Ground-state bootstrap of coupled anharmonic modes

On the whole of ℝ², with ħ = 1, H = ½(p_x² + p_y²) + V and
  V = 0.5x⁴ + 0.5y² + y⁴ − 0.5x + 2x²y² + 2xy.
Bound the ground energy E₀ on both sides.

Bounds, including derived ones, are rounded outwards (lower ones down, upper ones up). Widths and growth factors come from the printed numbers, and keep two significant digits.

The partial derivatives of V are
  V_x = 2x³ + 4xy² + 2y − 0.5
  V_y = 4x²y + 4y³ + 2x + y
Stationarity, ⟨[H, O]⟩ = 0, gives
  O = xp_x: ⟨p_x²⟩ = 2⟨x⁴⟩ + 4⟨x²y²⟩ + 2⟨xy⟩ − 0.5⟨x⟩
  O = yp_y: ⟨p_y²⟩ = 4⟨x²y²⟩ + 4⟨y⁴⟩ + 2⟨xy⟩ + ⟨y²⟩
  O = p_x: 2⟨x³⟩ + 4⟨xy²⟩ + 2⟨y⟩ − 0.5 = 0
  O = p_y: 4⟨x²y⟩ + 4⟨y³⟩ + 2⟨x⟩ + ⟨y⟩ = 0
So E₀ = ⟨ε⟩, with ε = 1.5x⁴ + 6x²y² + 3y⁴ + 4xy + y² − 0.75x.

Every state has ⟨O†O⟩ ≥ 0, and the ground state also has ⟨O†[H, O]⟩ ≥ 0, as O cannot lower its energy. For O = ∂_x + W, with a polynomial W, these are ⟨P⟩ ≥ 0 and ⟨N⟩ ≥ 0, where
  P = xV_x + W² − W_x, N = ½V_xx − 2WV_x + 0.5|∇W|², and likewise in the other variables.

From below:
  O = ∂_x − 0.4 + 1.2x + 0.6y + 0.2x² − 0.1xy + 0.3y²: P₁ = 2.04x⁴ − 0.04x³y + 4.13x²y² − 0.06xy³ + 0.09y⁴ + 0.48x³ + 0.6xy² + 0.36y³ + 1.28x² + 3.52xy + 0.12y² − 1.86x − 0.38y − 1.04
  O = ∂_y + 0.1 + 0.6x + 1.8y − 0.1x² + 0.1xy − 0.1y²: P₂ = 0.01x⁴ − 0.02x³y + 4.03x²y² − 0.02xy³ + 4.01y⁴ − 0.12x³ − 0.24x²y + 0.24xy² − 0.36y³ + 0.34x² + 4.18xy + 4.22y² + 0.02x + 0.56y − 1.79
  ε − 0.5P₁ − 0.5P₂ = 0.475x⁴ + 0.03x³y + 1.92x²y² + 0.04xy³ + 0.95y⁴ − 0.18x³ + 0.12x²y − 0.42xy² − 0.81x² + 0.15xy − 1.17y² + 0.17x − 0.09y + 1.415
This equals 0.97 + vᵀGv, where the positive pivots of G's Gaussian elimination show that it is a sum of squares:
  v = (y², xy, x², y, x, 1), G = [0.95, 0.02, 0.62, 0, −0.13, −0.61; 0.02, 0.68, 0.015, −0.08, 0.02, 0.07; 0.62, 0.015, 0.475, 0.04, −0.09, −0.43; 0, −0.08, 0.04, 0.05, 0.005, −0.045; −0.13, 0.02, −0.09, 0.005, 0.05, 0.085; −0.61, 0.07, −0.43, −0.045, 0.085, 0.445], pivots ≈ 0.95, 0.68, 0.070, 0.018, 0.025, 0.011
Hence E₀ ≥ 0.97.

From above:
  O = ∂_x + 2.2x + 0.1y: N₃ = −8.8x⁴ − 0.4x³y − 17.6x²y² − 0.8xy³ + 3x² − 8.8xy + 1.6y² + 2.2x + 0.1y + 2.425
  O = ∂_y + 0.1x + 2.8y: N₄ = −0.8x³y − 22.4x²y² − 0.8xy³ − 22.4y⁴ + 1.6x² − 11.4xy + 0.4y² + 4.425
  −ε − 0.22N₃ − 0.18N₄ − 0.15V_x + 0.06V_y = 0.436x⁴ + 0.232x³y + 1.904x²y² + 0.32xy³ + 1.032y⁴ − 0.3x³ + 0.24x²y − 0.6xy² + 0.24y³ − 0.948x² − 0.012xy − 1.424y² + 0.386x − 0.262y − 1.255
This equals −1.9 + vᵀGv:
  v = (y², xy, x², y, x, 1), G = [1.032, 0.16, 0.64, 0.12, −0.231, −0.756; 0.16, 0.624, 0.116, −0.069, 0.025, 0.023; 0.64, 0.116, 0.436, 0.095, −0.15, −0.506; 0.12, −0.069, 0.095, 0.088, −0.029, −0.131; −0.231, 0.025, −0.15, −0.029, 0.064, 0.193; −0.756, 0.023, −0.506, −0.131, 0.193, 0.645], pivots ≈ 1.0, 0.60, 0.039, 0.048, 0.0013, 0.015
Hence E₀ ≤ 1.9.

Give weight 1 to x and y and weight 2 to each momentum. Both conditions, for all O up to a total weight, and stationarity, for products of two such O, form a semidefinite program in the moments. Its least and greatest ⟨H⟩ bound E₀, and its duals are checked exactly. The width between the bounds is relative to the zero-point energy, E₀ − min V ≈ 1.89.

constraints | free moments | lower | upper | width | seconds
⟨V⟩ with position moments only | 14 | −0.5316 | none | — | 0.01
weight 2, without ⟨O†[H, O]⟩ ≥ 0 | 11 | 1.03 | none | — | 0.02
weight 2 (8 operators) | 17 | 1.03 | 1.82 | 0.42 | 0.03
weight 3 (16 operators) | 35 | 1.3561 | 1.410 | 0.029 | 0.1
weight 4 (30 operators) | 52 | 1.362172 | 1.36294 | 4.1×10⁻⁴ | 0.5
weight 5 (50 operators) | 85 | 1.36220763 | 1.3622098 | 1.1×10⁻⁶ | 3
weight 6 (80 operators) | 115 | 1.36220776 | 1.36220778 | 1.1×10⁻⁸ | 11

Trial states give E₀ ≤ 1.427 (Hartree product) and E₀ ≤ 1.36220777 (44 oscillator states a variable). The bootstrap's upper bound passes the first at weight 3.

With constraints left out at weight 4, each bound's distance from the opposite end of the best interval, [1.36220776, 1.36220777], grows by the factor in brackets:

restriction | lower | upper
momenta appear in no product | 1.349 (×370) | 1.81 (×610)
no product of two momenta | 1.36193 (×7.8) | 1.3640 (×2.4)
⟨O†O⟩ only without momenta | 1.22 (×4000) | 1.426 (×87)
⟨O†O⟩ only to weight 3 | 1.3597 (×70) | 1.381 (×26)
no O of weight 4 acts on x | 1.3607 (×42) | 1.399 (×50)

The same constraints bound other means. The further columns are uncertified.

mean of | certified at weight 4 | a loose optimum at weight 2, without ⟨O†[H, O]⟩ ≥ 0 | Hartree product state
x | [0.2336, 0.2352] | 0.12 | 0.26
y | [−0.0803, −0.0792] | −0.015 | −0.11
x² | [0.37853, 0.37940] | 0.48 | 0.37
y² | [0.24669, 0.24713] | 0.32 | 0.23
xy | [−0.08163, −0.08101] | −0.15 | −0.028
x⁴ | [0.37865, 0.37956] | 0.44 | 0.35
p_x² | [0.83964, 0.84062] | 0.63 | 0.86

The covariance of x and y is in [−0.0632, −0.0621], so they are anticorrelated. The variance of x is at least 0.323, so the dipole sum rule makes its polarizability at least 4 × 0.323² ≥ 0.417. The harmonic approximation min V + ½Σω, with min V ≈ −0.532 and ω ≈ 1.96, 2.26, gives 1.578, which is provably too high.